Building the Kantorovich potential of five electrons on 13 sites of a simple cubic lattice

A finite lattice model has five electrons, at most one per site. The sites are A (0,0,0), B (2,0,0), C (0,1,0), D (1,1,0), E (2,1,0), F (0,2,0), G (0,1,1), H (1,1,1), J (2,1,1), K (0,2,1), L (1,2,1), M (0,1,2), P (1,1,2). The Coulomb pair energy 36/r is rounded to w = 36, 25, 21, 18, 16, 15, 13, 12 at squared distances r² = 1, 2, 3, 4, 5, 6, 8, 9. The mean occupations are ρ = A 0.45, B 0.75, C 0.35, D 0.45, E 0.55, F 0.25, G 0.3, H 0.4, J 0.45, K 0.2, L 0.25, M 0.25, P 0.35. A plan is a mixture of configurations (lists of occupied sites) with these means, and V is the least mean repulsion of any plan. No quantum state with these occupations has less.

The pair energies are
   B  C  D  E  F  G  H  J  K  L  M  P
A 18 36 25 16 18 25 21 15 16 15 16 15
B    16 25 36 13 15 21 25 12 15 12 15
C       36 18 36 36 25 16 25 21 18 16
D          36 25 25 36 25 21 25 16 18
E             16 16 25 36 15 21 13 16
F                25 21 15 36 25 16 15
G                   36 18 36 25 36 25
H                      36 25 36 25 36
J                         16 25 16 25
K                            36 25 21
L                               21 25
M                                  36

Given any potential u on the sites, call a configuration's repulsion minus its sum of u its net energy. If c is the lowest of the 1287 net energies, averaging gives V ≥ c + Σ u_i ρ_i. Start from the Hartree potential Σ_{j≠i} w_ij ρ_j, rounded: u = A 90, B 87, C 112, D 123, E 109, F 96, G 115, H 129, J 108, K 102, L 109, M 92, P 97. The lowest is CEHKM, with c = 214 − 112 − 109 − 129 − 102 − 92 = −330, so V ≥ −330 + 523.55 = 193.55.

If every lowest configuration has at most k electrons in a set S, but ρ(S) > k, raising u on S by δ gains δ(ρ(S) − k), until a fuller configuration ties. Each step scans many sets for an S with a large gain. It lists the configurations that are lowest, then one that ties with them soonest and its present net energy.
1. S = BD has ρ = 1.2 but gets none from CEHKM. CDJLM has 1 there, at 219 − 112 − 123 − 108 − 109 − 92 = −325, so δ = 5. Now u = (90, 92, 112, 128, 109, 96, 115, 129, 108, 102, 109, 92, 97), c = −330, V ≥ 199.55.
2. S = ABCP has ρ = 1.9 but gets 1 from CDJLM, CEHKM. ADJKP has 2 there, at 197 − 90 − 128 − 108 − 102 − 97 = −328, so δ = 2. Now u = (92, 94, 114, 128, 109, 96, 115, 129, 108, 102, 109, 92, 99), c = −332, V ≥ 201.35.
3. S = ABEJ has ρ = 2.2 but gets at most 2 from ADJKP, BCDKP, BCDLM, BCDLP, BCJLM, BDGLP, CDJKP, CDJLM, CEHKM. ABDJK has 3 there, at 198 − 92 − 94 − 128 − 108 − 102 = −326, so δ = 6. Now u = (98, 100, 114, 128, 115, 96, 115, 129, 114, 102, 109, 92, 99), c = −344, V ≥ 202.55.
4. S = BCDEFGHP has ρ = 3.4 but gets 2 from ABDJK, ADJKP, BCJLM. ADEKP has 3 there, at 199 − 98 − 128 − 115 − 102 − 99 = −343, so δ = 1. Now u = (98, 101, 115, 129, 116, 97, 116, 130, 114, 102, 109, 92, 100), c = −346, V ≥ 203.95.
5. S = ABCDEFHJLP has ρ = 4.25 but gets 4 from ABDJK, ADEKP, ADJKP, AEFHM, BCDJM, BCEHK, BCJLM, BDFGJ, BDGJL. ADFJP has 5 there, at 196 − 98 − 129 − 97 − 114 − 100 = −342, so δ = 4. Now u = (102, 105, 119, 133, 120, 101, 116, 134, 118, 102, 113, 92, 104), c = −362, V ≥ 204.95.
6. S = ACG has ρ = 1.1 but gets 1 from ABDJK, ADEKP, ADFJP, ADJKP, AEFHM, AEFHP, BCDJM, BCDJP, BCDLP, BCEHK, BCELP, BCJLM, BDFGJ, BDGJL. ACELP has 2 there, at 199 − 102 − 119 − 120 − 113 − 104 = −359, so δ = 3. Now u = (105, 105, 122, 133, 120, 101, 119, 134, 118, 102, 113, 92, 104), c = −365, V ≥ 205.25.
7. S = ABGMP has ρ = 2.1 but gets at most 2 from 17 configurations. ABDGJ has 3 there, at 216 − 105 − 105 − 133 − 119 − 118 = −364, so δ = 1. Now u = (106, 106, 122, 133, 120, 101, 120, 134, 118, 102, 113, 93, 105), c = −367, V ≥ 205.35.
8. S = BGHKMP has ρ = 2.25 but gets at most 2 from 20 configurations. ABDKP has 3 there, at 186 − 106 − 106 − 133 − 102 − 105 = −366, so δ = 1. Now u = (106, 107, 122, 133, 120, 101, 121, 135, 118, 103, 113, 94, 106), c = −369, V ≥ 205.6.

The lowest configurations can now be mixed into ρ, and such a plan attains the bound:
probability | configuration | repulsion | sum of u
0.2 | BCEHM | 16 + 36 + 21 + 12 + 18 + 25 + 18 + 25 + 13 + 25 = 209 | 578
0.15 | AEFHP | 16 + 18 + 21 + 15 + 16 + 25 + 16 + 21 + 15 + 36 = 199 | 568
0.15 | BDGJL | 25 + 15 + 25 + 15 + 25 + 25 + 25 + 18 + 25 + 25 = 223 | 592
0.1 | ABDGJ | 18 + 25 + 25 + 15 + 25 + 15 + 25 + 25 + 25 + 18 = 216 | 585
0.1 | ABDJK | 18 + 25 + 15 + 16 + 25 + 25 + 12 + 25 + 21 + 16 = 198 | 567
0.1 | BCELP | 16 + 36 + 15 + 15 + 18 + 21 + 16 + 21 + 16 + 25 = 199 | 568
0.05 | ADEKP | 25 + 16 + 16 + 15 + 36 + 21 + 18 + 15 + 16 + 21 = 199 | 568
0.05 | AEFHM | 16 + 18 + 21 + 16 + 16 + 25 + 13 + 21 + 16 + 25 = 187 | 556
0.05 | BCJKP | 16 + 25 + 12 + 15 + 16 + 25 + 16 + 16 + 25 + 21 = 187 | 556
0.05 | BDFGJ | 25 + 13 + 15 + 25 + 25 + 25 + 25 + 25 + 15 + 18 = 211 | 580
Hence V = 0.2·209 + 0.15·199 + 0.15·223 + 0.1·216 + 0.1·198 + 0.1·199 + 0.05·199 + 0.05·187 + 0.05·187 + 0.05·211 = 205.6, which is 55.58 below the mean field, Σ_{i<j} w_ij ρ_i ρ_j = 261.18. Relative to that 55.58, the gap was 22% initially, 7.6% after step 2, 3.0% after step 4, 0.63% after step 6 and 0.45% after step 7.

An error in the potential leaves the bound valid, at this price:
change | a lowest configuration | change in c | change in Σ u_i ρ_i | loss
u_B + 5 | ABDGJ | −5 | 3.75 | 1.25
u_B − 5 | ADEGP | 0 | −3.75 | 3.75
u_D + 5 | ABDGJ | −5 | 2.25 | 2.75
u_D − 5 | ABGJL | 0 | −2.25 | 2.25
u_C + 5 | BCDJM | −5 | 1.75 | 3.25
u_C − 5 | ABDGJ | 0 | −1.75 | 1.75
u_F + 5 | AEFHM | −5 | 1.25 | 3.75
u_F − 5 | ABDGJ | 0 | −1.25 | 1.25